An electron in a layer with image forces and an electric field: Temple and Lehmann bounds

In effective atomic units, H = −½ d²/dz² − 0.25/z + 5z acts in the 1D continuum region 0 < z < 2, with ψ = 0 on both walls. The 1/z term is the attraction to an image charge. The electric force is 5, towards the left wall. Enclose E, the lowest level.

Bounds, including intermediate ones, are rounded outwards (lower ones down, upper ones up). Gaps and percentages come from the printed numbers.

If E < ρ ≤ E₂, the second level, then (H − E)(H − ρ) ≥ 0. That gives Temple's E ≥ ⟨H⟩ − variance/(ρ − ⟨H⟩) whenever ⟨H⟩ < ρ. The term 5z is at least 0. Removing the wall at z = 2 lowers every level, to the Coulomb level n = 2, so E₂ ≥ −0.25²/(2·2²) ≥ −0.007813. A share 0.08 of the kinetic energy holds −0.25/z above its level n = 1, −0.03125/0.08. The other 0.92 sees the empty cavity, whose second level exceeds 4.934, so E₂ ≥ 0.92·4.934 − 0.03125/0.08 ≥ 4.148. The tangent 0.25/z ≤ (3/32)/z² + 1/6 turns the empty cavity's Bessel order 1/2 into 1/4. That function's second positive zero exceeds 5.906, so E₂ ≥ 5.906²/8 − 1/6 ≥ 4.193. For a higher floor, a polynomial with one node whose local energy Hψ/ψ is proved to exceed 9.73 shows that E₂ does too. Rounding down, take ρ = 9.7.

Put z = 2x and write ψ = f(x). On 0 < x < 1,
  Hf = [−x f″ − (1 − 80x²)f]/(8x).
The measure is dx, and f needs f(0) = 0 and f(1) = 0. The first three basis functions are
  f₁ = x − x²,  Hf₁ = 1/8 + (1/8)x + 10x² − 10x³
  f₂ = x² − x³,  Hf₂ = −1/4 + (5/8)x + (1/8)x² + 10x³ − 10x⁴
  f₃ = x³ − x⁴,  Hf₃ = −(3/4)x + (11/8)x² + (1/8)x³ + 10x⁴ − 10x⁵
i, j | ⟨fᵢ, fⱼ⟩ | ⟨fᵢ, Hfⱼ⟩ | ⟨Hfᵢ, Hfⱼ⟩
1, 1 | 1/30 | 19/96 | 1777/1344
1, 2 | 1/60 | 47/420 | 4691/5376
2, 2 | 1/105 | 83/1120 | 27451/40320
1, 3 | 1/105 | 47/672 | 3077/5040
2, 3 | 1/168 | 257/5040 | 6041/11520
3, 3 | 1/252 | 761/20160 | 2727/6160

Alone, f₁ has ⟨H⟩ = 95/16 ≈ 5.938 and variance 4.411. Subtracting 4.411/3.762 ≈ 1.173 gives E ≥ 4.76.
The 2×2 secular equation 448ε² − 7056ε + 24209 = 0 has roots 5.0506 and 10.700 (rounded up), so E ≤ 5.0506. Lehmann's vector, which maximizes the Temple bound, is near
  f = 2f₁ − f₂ = 2x − 3x² + x³,
  Hf = 1/2 − (3/8)x + (159/8)x² − 30x³ + 10x⁴,
with ⟨H⟩ = 1405/256 ≈ 5.488 and variance 2.418. Subtracting 2.418/4.212 ≈ 0.574 gives E ≥ 4.914.
The 3×3 secular equation 1536ε³ − 50592ε² + 489280ε − 1374497 = 0 has roots 5.0092, 9.9203 and 18.009 (rounded up), so E ≤ 5.0092. Lehmann's vector is near
  f = 2f₁ − f₃ = 2x − 2x² − x³ + x⁴,
  Hf = 1/4 + x + (149/8)x² − (161/8)x³ − 10x⁴ + 10x⁵,
with ⟨H⟩ = 11081/2000 ≈ 5.5405 and variance 2.4592. Subtracting 2.4592/4.1595 ≈ 0.5912 gives E ≥ 4.949.

More polynomials close the gap, which is given relative to Δ = E₂ − E ≈ 4.75:
functions | Ritz upper | Temple with Ritz's vector | Lehmann lower | gap/Δ | seconds
1 | 6.0 | 4.7 | 4.7 | 0.27 | 0.001
2 | 5.06 | 4.66 | 4.92 | 0.029 | 0.002
3 | 5.010 | 4.636 | 4.951 | 0.012 | 0.003
4 | 4.987 | 4.858 | 4.975 | 0.0025 | 0.006
6 | 4.97795 | 4.97620 | 4.97752 | 9.1e-5 | 0.007
8 | 4.9779123 | 4.9779027 | 4.9779087 | 7.6e-7 | 0.01
11 | 4.97791210234 | 4.97791209937 | 4.97791210147 | 1.8e-10 | 0.02

The lower bound that each floor gives, with three functions:
floor | ρ | Lehmann
free atom | −0.007813 | no bound
shared kinetic energy | 4.148 | no bound
inverse-square tangent | 4.193 | no bound
local energy | 9.73 | 4.9558
At ρ = 9.7, raising the lower bound from 4.951 to 4.97791210147 closes 46% of the 3-function gap.

The lowest level of H + gz is concave in g, with slope ⟨z⟩. Local-energy bounds put it above 5.04617 at g = 0.1, above 4.90926 at g = −0.1 and below 4.97792 at g = 0. The two chords give 0.6825 ≤ ⟨z⟩ ≤ 0.6866.